Lattice gas on the strained honeycomb lattice, with V₁, V₂, W₁ and W₂

The infinite strained honeycomb lattice has sites (0,0), (0,2), repeated with periods (1,3) and (−1,3), with metric R² = 4x² + y². Each site has an occupation n = 0 or 1, and H = Σ V nᵢnⱼ + Σ W nᵢnⱼnₖ, counting each pair once, with couplings labelled by symmetry class. W₁ acts on every image of the triangle (1,−1), (0,0), (0,2) (2 per site). W₂ acts on every image of the triangle (1,−1), (0,0), (2,0) (1 per site).

class | R² | example | pairs per site
1 | 4 | (0,0) to (0,2) | 1/2
2 | 5 | (1,−1) to (0,0) | 1

Bound the least energy per site E₀ at each density θ from 0 to 1, for (V₁, V₂, W₁, W₂) = (−10, 8, −2, 1), (5, 4, −2, −2), (10, 8, 4, −1), (4, −3, 1, 2) and (20, 7, 3, 2).

With spatial averages θ = ⟨n⟩, P = ⟨nᵢnⱼ⟩ and T = ⟨nᵢnⱼnₖ⟩, the energy per site is E = (1/2)V₁P₁ + V₂P₂ + 2W₁T₁ + W₂T₂. An inequality that holds in every state of a small cluster can be averaged over all the cluster's symmetry images. That makes it a linear constraint on these moments in any configuration, periodic or not. Below, a, b, c, … are the values on a cluster's sites, in order, and brackets give the classes of their pairs. Coexisting domains of two structures attain the chord between their points (θ, E). Kanamori's method proves a chord to be E₀ by writing E minus the chord as a sum of nonnegative terms.

For (−10, 8, −2, 1), E = −5P₁ + 8P₂ − 4T₁ + T₂. A search of periodic cells suggests these structures, with moments (θ, P₁, P₂, T₁, T₂):
I: the empty lattice; (0, 0, 0, 0, 0); E = 0
II: particles only where x ≡ 0 mod 2 (4-site cell); (1/2, 1/2, 0, 0, 0); E = −5/2
III: vacancies only where x ≡ 0 mod 3 (6-site cell); (2/3, 2/3, 1/3, 1/3, 0); E = −2
IV: the full lattice; (1, 1, 1, 1, 1); E = 0

On the pair a (0,0), b (0,2) [in class 1], L₁ = ⟨b(1−a)⟩ = θ − P₁ ≥ 0.
On the triangle a (1,−1), b (0,0), c (0,2) [ab in class 2; abc in T₁], L₂ = ⟨ab(1−c)⟩ = P₂ − T₁ ≥ 0.
Chord I–II is exact, as E + 5θ = 5L₁ + 4L₂ + 4P₂ + T₂ ≥ 0.
On (1,−1), (0,0) [in class 2], L₃ = ⟨(1−a)(1−b)⟩ = 1 − 2θ + P₂ ≥ 0.
Chord II–III is exact, as E − (3θ − 4) = 5L₁ + 4L₂ + 4L₃ + T₂ ≥ 0.
On (1,−1), (0,0), (2,0) [ab, ac in class 2; abc in T₂], L₄ = ⟨a(1−b)(1−c)⟩ = θ − 2P₂ + T₂ ≥ 0.
Chord III–IV is exact, as E − (6θ − 6) = 5L₁ + 4L₂ + 6L₃ + L₄ ≥ 0.

So at chemical potential μ the ground state has θ = 1/2 for −5 < μ < 3 and θ = 2/3 for 3 < μ < 6. A linear program at fixed θ also bounds E₀, starting from the range that the one-site moment leaves each term alone (Fréchet's inequalities). The table gives its bound at the θ of II and III as larger clusters are admitted, and the worst gap there, relative to the 23/8 by which II beats a random arrangement with the same θ, which has E = 3/8.

θ | 1/2 | 2/3 | gap
each term alone (Fréchet) | −9/2 | −10/3 | 70%
plus L on ≤ 3 sites | −5/2 | −2 | 0

For (5, 4, −2, −2), E = (5/2)P₁ + 4P₂ − 4T₁ − 2T₂. The candidates are:
I: θ = 0, E = 0
V: particles only where y ≡ 2 mod 3 (2-site cell); (1/2, 0, 0, 0, 0); E = 0
IV: θ = 1, E = 1/2

On the sites of L₄, ⟨ab(1−c) + ac(1−b)⟩ = 2P₂ − 2T₂, so L₅ = P₂ − T₂ ≥ 0.
On (1,−1), (0,0), (0,2) [bc in class 1; abc in T₁], L₆ = ⟨bc(1−a)⟩ = P₁ − T₁ ≥ 0.
Chord I–V is exact, as E = 2L₂ + 2L₅ + 2L₆ + (1/2)P₁ ≥ 0.
Chord V–IV is exact, as E − (θ − 1/2) = (3/2)L₂ + (1/2)L₃ + 2L₅ + (5/2)L₆ ≥ 0.
So θ = 1/2 for 0 < μ < 1. At θ = 1/2 the linear program's bound, with Fréchet's inequalities always kept, drops from 0 to −3/4 without L₂, −1 without L₅ and −1 without L₆. No other single L matters there.

For (10, 8, 4, −1), E = 5P₁ + 8P₂ + 8T₁ − T₂. The candidates are:
I: θ = 0, E = 0
V: θ = 1/2, E = 0
VI: vacancies only where y ≡ 0, 5 mod 9 (6-site cell); (2/3, 1/3, 1/3, 0, 1/3); E = 4
IV: θ = 1, E = 20

Chord I–V is exact, as E = L₅ + 5P₁ + 7P₂ + 8T₁ ≥ 0.
On the sites of L₁, L₇ = ⟨(1−a)(1−b)⟩ = 1 − 2θ + P₁ ≥ 0.
Chord V–VI is exact, as E − (24θ − 12) = 7L₃ + L₅ + 5L₇ + 8T₁ ≥ 0.
On (1,−1), (0,0), (0,2) [bc in class 1; ab in 2; abc in T₁], L₈ = ⟨b(1−a)(1−c)⟩ = θ − P₁ − P₂ + T₁ ≥ 0.
Chord VI–IV is exact, as E − (48θ − 28) = 15L₃ + L₅ + 13L₇ + 8L₈ ≥ 0.
So θ = 1/2 for 0 < μ < 24 and θ = 2/3 for 24 < μ < 48. At θ = 1/2 the linear program's bound drops from 0 to −1/2 without L₅. No other single L matters there.

For (4, −3, 1, 2), E = 2P₁ − 3P₂ + 2T₁ + 2T₂. The candidates are:
I: θ = 0, E = 0
VII: particles only where x + y ≡ 0 mod 4 (4-site cell); (1/2, 0, 1/4, 0, 0); E = −3/4
VIII: vacancies only where 3x − y ≡ 0, 1 mod 9 (6-site cell); (2/3, 1/3, 1/3, 1/6, 0); E = 0
IX: vacancies only at (0,0), (2,2), with periods (2,6), (−2,6) (8-site cell); (3/4, 1/2, 1/2, 1/4, 1/4); E = 1/2
IV: θ = 1, E = 3

Chord I–VII is exact, as E + (3/2)θ = (3/2)L₄ + 2P₁ + 2T₁ + (1/2)T₂ ≥ 0.
On a (−1,−1), b (1,−1), c (0,0), d (0,2) [cd in 1; ac, bc in 2; abc in T₂; acd, bcd in T₁], L₉ = ⟨abcd + c(1−a)(1−b)(1−d)⟩ = θ − P₁ − 2P₂ + 2T₁ + T₂ ≥ 0.
Chord VII–VIII is exact, as E − ((9/2)θ − 3) = (1/2)L₄ + 3L₇ + L₉ + (1/2)T₂ ≥ 0.
Chord VIII–IX is exact, as E − (6θ − 4) = L₃ + L₄ + 3L₇ + L₉ ≥ 0.
Chord IX–IV is exact, as E − (10θ − 7) = 3L₃ + 2L₄ + 4L₇ + 2L₈ ≥ 0.
So θ = 1/2 for −3/2 < μ < 9/2, θ = 2/3 for 9/2 < μ < 6 and θ = 3/4 for 6 < μ < 10.

For (20, 7, 3, 2), E = 10P₁ + 7P₂ + 6T₁ + 2T₂. The candidates are:
I: θ = 0, E = 0
V: θ = 1/2, E = 0
X: vacancies only at (0,−10), (2,−10), (−2,−6), (0,−6), (2,−6), (4,−6), (6,−6), (−3,−3), (−1,−3), (1,−3), (3,−3), (5,−1), (−2,0), (0,0), (2,0), (4,2), (6,2), (−1,3), (1,3), (−3,5), (3,5), (5,5), (0,6), (−2,8), (2,8), (4,8), (6,8), (−1,11), (1,11), (3,11), with periods (10,0), (5,21) (70-site cell); (4/7, 1/7, 1/7, 0, 1/35); E = 87/35
XI: vacancies only at (−1,−7), (1,−7), (3,−7), (−1,−3), (1,−3), (3,−3), (5,−3), (−2,0), (0,0), (2,0), (4,2), (−1,3), (1,3), (3,5), (5,5), (0,6), (−2,8), (2,8), (4,8), (1,11), with periods (8,0), (4,18) (48-site cell); (7/12, 1/6, 1/6, 0, 1/24); E = 35/12
XII: vacancies only at (1,−7), (−1,−3), (1,−3), (3,−3), (0,0), (4,0), (2,2), (−1,3), (1,5), (3,5), (0,8), (2,8), with periods (6,0), (3,15) (30-site cell); (3/5, 1/5, 1/5, 0, 1/15); E = 53/15
XIII: vacancies only where 6x + y ≡ 0, 3, 11, 14, 15, 23 mod 24 (16-site cell); (5/8, 1/4, 1/4, 0, 1/8); E = 9/2
VI: θ = 2/3, E = 19/3
IX: θ = 3/4, E = 21/2
IV: θ = 1, E = 25

Chord I–V is exact, as E = 10P₁ + 7P₂ + 6T₁ + 2T₂ ≥ 0.
On a (0,−4), b (−1,−3), c (1,−3), d (−1,−1), e (1,−1), f (−2,0), g (0,0), k (2,0), l (−2,2), m (0,2), o (2,2), p (−1,3), r (1,3), add these lines, whose means follow the arrows:
  −(b + c + f + k + p + r) − 2(a + g + l + o) → −14θ
  fl + ko − (bd + ce) → 0, in class 1
  ab + ac + lp + or − (df + ek + mp + mr) → 0, in class 2
  2(bdf + cek) + abd + ace + bdg + ceg + dfl + eko + gmp + gmr → 12T₁
  2mpr + dfg + egk + lmp + mor → 6T₂
Over 2¹³ states the least sum is −8, so L₁₀ = 4 − 7θ + 6T₁ + 3T₂ ≥ 0.
Chord V–X is not proved: E − ((174/5)θ − 611/35) = 7L₃ + 10L₇ + (4/35)L₁₀ + (186/35)T₁ + (58/35)T₂ ≥ 0 falls 2/35 short, at moments (4/7, 1/7, 1/7, 0, 0) for which no structure was found.
Chord X–XI is not proved: E − ((181/5)θ − 639/35) = 7L₃ + 10L₇ + (11/35)L₁₀ + (144/35)T₁ + (37/35)T₂ ≥ 0 falls 2/35 short, at moments (4/7, 1/7, 1/7, 0, 0) for which no structure was found.
Chord XI–XII is not proved: E − (37θ − 131/7) = 7L₃ + 10L₇ + (3/7)L₁₀ + (24/7)T₁ + (5/7)T₂ ≥ 0 falls 1/21 short.
Chord XII–XIII is exact, as E − ((116/3)θ − 59/3) = 7L₃ + 10L₇ + (2/3)L₁₀ + 2T₁ ≥ 0.
Chord XIII–VI is exact, as E − (44θ − 23) = 11L₃ + 12L₇ + 2L₉ + 2T₁ ≥ 0.
Chord VI–IX is exact, as E − (50θ − 27) = 13L₃ + 14L₇ + 2L₈ + 2L₉ ≥ 0.
Chord IX–IV is exact, as E − (58θ − 33) = 17L₃ + 2L₄ + 16L₇ + 6L₈ ≥ 0.
So θ = 5/8 for 116/3 < μ < 44, θ = 2/3 for 44 < μ < 50 and θ = 3/4 for 50 < μ < 58. This leaves out the structures next to an unproved chord.

The searches whose results were kept took 3 s.